Handy–Bessis bounds for the potential x⁴ − 4x³ on x > 0

A particle is held in x > 0 by a hard wall, where ψ = 0. It has H = ½p² + V, with V = x⁴ − 4x³ and ħ = m = 1. Bound the lowest level, E₀.

Bounds, including derived ones, are rounded outwards (lower ones down, upper ones up). Unless stated otherwise, widths and widening factors come from the printed numbers.

The lowest state has no node, so μₜ = ∫xᵗψ dx are the moments of a positive measure. For a test function h, (H − E)h = R with
  R = −0.5h″ + (x⁴ − 4x³ − E)h.
At E = E₀, ∫Rψ dx = −σh(0), where σ = 0.5|ψ′| at x = 0. Taking h = xᵗ gives
  μₜ₊₄ − 4μₜ₊₃ − Eμₜ − 0.5t(t − 1)μₜ₋₂ + σδₜ₀ = 0
With μ₀ = 1, in terms of E, μ₁, μ₂, μ₃ and μ₄,
  σ = E + 4μ₃ − μ₄
  μ₅ = Eμ₁ + 4μ₄
  μ₆ = 1 + 4Eμ₁ + Eμ₂ + 16μ₄
  μ₇ = 4 + 3μ₁ + 16Eμ₁ + 4Eμ₂ + Eμ₃ + 64μ₄

Their Hankel matrix must be positive, also when weighted by x. For instance,
  μ₃μ₅ − μ₄² = Eμ₁μ₃ + 4μ₃μ₄ − μ₄² ≥ 0
  μ₄μ₆ − μ₅² = μ₄ − E²μ₁² − 4Eμ₁μ₄ + Eμ₂μ₄ ≥ 0
Where that fails, some h has R > 0 and is not negative at a wall, which the integral above forbids at E₀. At E = −26,
  h = x⁴ − 12x³ + 52x² − 96x + 64.7
  h″ = 12x² − 72x + 104
  R = x⁸ − 16x⁷ + 100x⁶ − 304x⁵ + 474.7x⁴ − 570.8x³ + 1346x² − 2460x + 1630.2
R is positive for x > 0, with minimum 0.30 at x ≈ 3.00. As h > 0 too, the local energy E + R/h exceeds E, and E₀ > −26 (Barta).
At E = −22,
  h = x⁶ − 18x⁵ + 132x⁴ − 504.3x³ + 1059.3x² − 1163.6x + 525
  h″ = 30x⁴ − 360x³ + 1584x² − 3025.8x + 2118.6
  R = x¹⁰ − 22x⁹ + 204x⁸ − 1032.3x⁷ + 3098.5x⁶ − 5796.8x⁵ + 8068.4x⁴ − 13014.6x³ + 22512.6x² − 24086.3x + 10490.7
R is positive for x > 0, with minimum 0.14 at x ≈ 3.48. Here h(0) = 525, and h changes sign at x ≈ 2.30 and 3.75. Kept only where h < 0, so that hR < 0, the test function is a trial state of energy below E, so E₀ < −22.
The table has the best bounds found as more moments are used, each with an exactly checked h. Diagonalization guides the search for E. The interval's width is relative to the first excitation energy, E₁ − E₀ ≈ 5.69.

moments up to | matrix size | E₀ | width | seconds
x⁴ | 3 | ≥ −27.1 | — | 0.03
x⁶ | 4 | ≥ −27.1 | — | 0.05
x⁸ | 5 | ≥ −25.2 | — | 0.06
x¹⁰ | 6 | [−25.1, −22.5] | 0.46 | 0.07
x¹² | 7 | [−24.47, −23.1] | 0.24 | 0.08
x¹⁴ | 8 | [−24.27, −23.72] | 0.097 | 0.09
x¹⁶ | 9 | [−24.19, −23.96] | 0.040 | 0.1
x²⁰ | 11 | [−24.080, −24.031] | 0.0086 | 0.2
x²⁴ | 13 | [−24.0518, −24.0447] | 0.0012 | 0.2
x²⁸ | 15 | [−24.04884, −24.0478] | 1.8×10⁻⁴ | 0.4
x³² | 17 | [−24.048540, −24.04842] | 2.1×10⁻⁵ | 0.6
x⁴⁰ | 21 | [−24.0485102, −24.0485090] | 2.1×10⁻⁷ | 1

With moments up to x¹⁴: leaving out the matrix weighted by x changes the unrounded width by less than 3%. Leaving out the sign of σ widens the interval to [−24.28, −23.3], by a factor of 1.8. Any positive factor may multiply both the measure and the test function, which changes the recursion. With moments up to x¹⁴, and factors scaled to the diagonalized state's size:

factor | E₀ | width
exp(−0.2x) | [−24.24, −23.64] | 0.11
exp(−0.5x) | [−24.22, −23.55] | 0.12
exp(−1.3x) | [−24.45, −23.64] | 0.14
exp(−0.04x²) | [−24.22, −23.67] | 0.097
exp(−0.1x²) | [−24.19, −23.65] | 0.095
exp(−0.2x²) | [−24.26, −23.78] | 0.084

With the factor exp(−0.2x²),
  R = −0.5h″ + 0.4xh′ + (x⁴ − 4x³ − 0.08x² + 0.2 − E)h
  μₜ₊₄ − 4μₜ₊₃ − 0.08μₜ₊₂ + [0.2(2t + 1) − E]μₜ − 0.5t(t − 1)μₜ₋₂ + σδₜ₀ = 0
At E = −25,
  h = x⁶ − 15x⁵ + 91x⁴ − 287x³ + 500.4x² − 461.7x + 178.17
  h′ = 6x⁵ − 75x⁴ + 364x³ − 861x² + 1000.8x − 461.7
  h″ = 30x⁴ − 300x³ + 1092x² − 1722x + 1000.8
  R = x¹⁰ − 19x⁹ + 150.92x⁸ − 649.8x⁷ + 1668.72x⁶ − 2848.34x⁵ + 4408.738x⁴ − 8102.544x³ + 12450.1464x² − 10958.52x + 3989.484
R is positive for x > 0, with minimum 0.11 at x ≈ 3.01. Also h > 0, so E₀ > −25.
At E = −23.4,
  h = x⁸ − 21x⁷ + 189x⁶ − 952.6x⁵ + 2945x⁴ − 5731.6x³ + 6878.3x² − 4671.2x + 1381.47
  h′ = 8x⁷ − 147x⁶ + 1134x⁵ − 4763x⁴ + 11780x³ − 17194.8x² + 13756.6x − 4671.2
  h″ = 56x⁶ − 882x⁵ + 5670x⁴ − 19052x³ + 35340x² − 34389.6x + 13756.6
  R = x¹² − 25x¹¹ + 272.92x¹⁰ − 1706.92x⁹ + 6767.08x⁸ − 17989.792x⁷ + 34455.1x⁶ − 55671.432x⁵ + 90895.006x⁴ − 137769.864x³ + 150050.0024x² − 94914x + 25724.392
R is positive for x > 0, with minimum 0.098 at x ≈ 2.68. Here h(0) = 1381.47, and h changes sign at x ≈ 2.22 and 3.86, so E₀ < −23.4.

moments up to | E₀ with this factor | width | seconds
x⁴ | ≥ −27.6 | — | 0.03
x⁶ | ≥ −26.3 | — | 0.04
x⁸ | [−25.9, −18.7] | 1.3 | 0.07
x¹⁰ | [−24.7, −20.4] | 0.76 | 0.07
x¹² | [−24.6, −23.60] | 0.18 | 0.08
x¹⁴ | [−24.26, −23.78] | 0.084 | 0.09
x¹⁶ | [−24.12, −23.90] | 0.039 | 0.1
x²⁰ | [−24.062, −24.023] | 0.0069 | 0.2
x²⁴ | [−24.0515, −24.0465] | 8.8×10⁻⁴ | 0.2
x²⁸ | [−24.04896, −24.04836] | 1.1×10⁻⁴ | 0.4
x³² | [−24.048552, −24.048490] | 1.1×10⁻⁵ | 0.6
x⁴⁰ | [−24.04850985, −24.04850928] | 1.0×10⁻⁷ | 1

Let E* be the lowest level for V = x⁴ − 2x³. With test functions exp(−0.2x²) h,
  R = −0.5h″ + 0.4xh′ + (x⁴ − 2x³ − 0.08x² + 0.2 − E)h
  μₜ₊₄ − 2μₜ₊₃ − 0.08μₜ₊₂ + [0.2(2t + 1) − E]μₜ − 0.5t(t − 1)μₜ₋₂ + σδₜ₀ = 0
  σ = −0.2 + E + 0.08μ₂ + 2μ₃ − μ₄
  μ₅ = −0.6μ₁ + Eμ₁ + 0.08μ₃ + 2μ₄
  μ₆ = 1 − 1.2μ₁ + 2Eμ₁ − μ₂ + Eμ₂ + 0.16μ₃ + 4.08μ₄
At E = −0.5,
  h = x⁶ − 22x⁴ + 50x³ − 35.5x² + 27.6x + 0.1
  h′ = 6x⁵ − 88x³ + 150x² − 71x + 27.6
  h″ = 30x⁴ − 264x² + 300x − 71
  R = x¹⁰ − 2x⁹ − 22.08x⁸ + 94x⁷ − 130.64x⁶ + 94.6x⁵ − 117.86x⁴ + 92.592x³ + 78.742x² − 119.64x + 35.57
R is positive for x > 0, with minimum 0.14 at x ≈ 1.56. Also h > 0, so E* > −0.5.
At E = 1,
  h = x⁴ + 400x³ − 400x² − 1000x + 40
  h′ = 4x³ + 1200x² − 800x − 1000
  h″ = 12x² + 2400x − 800
  R = x⁸ + 398x⁷ − 1200.08x⁶ − 232x⁵ + 2072.8x⁴ + 160x³ − 9.2x² − 800x + 368
R is positive for x > 0, with minimum 70 at x ≈ 2.06. Here h(0) = 40, and h changes sign at x ≈ 0.0394 and 2.14, so E* < 1.
Moments up to x⁴⁰ put E* in [−0.29527190, −0.29527189], and E* − E₀ in [23.75323738, 23.75323796].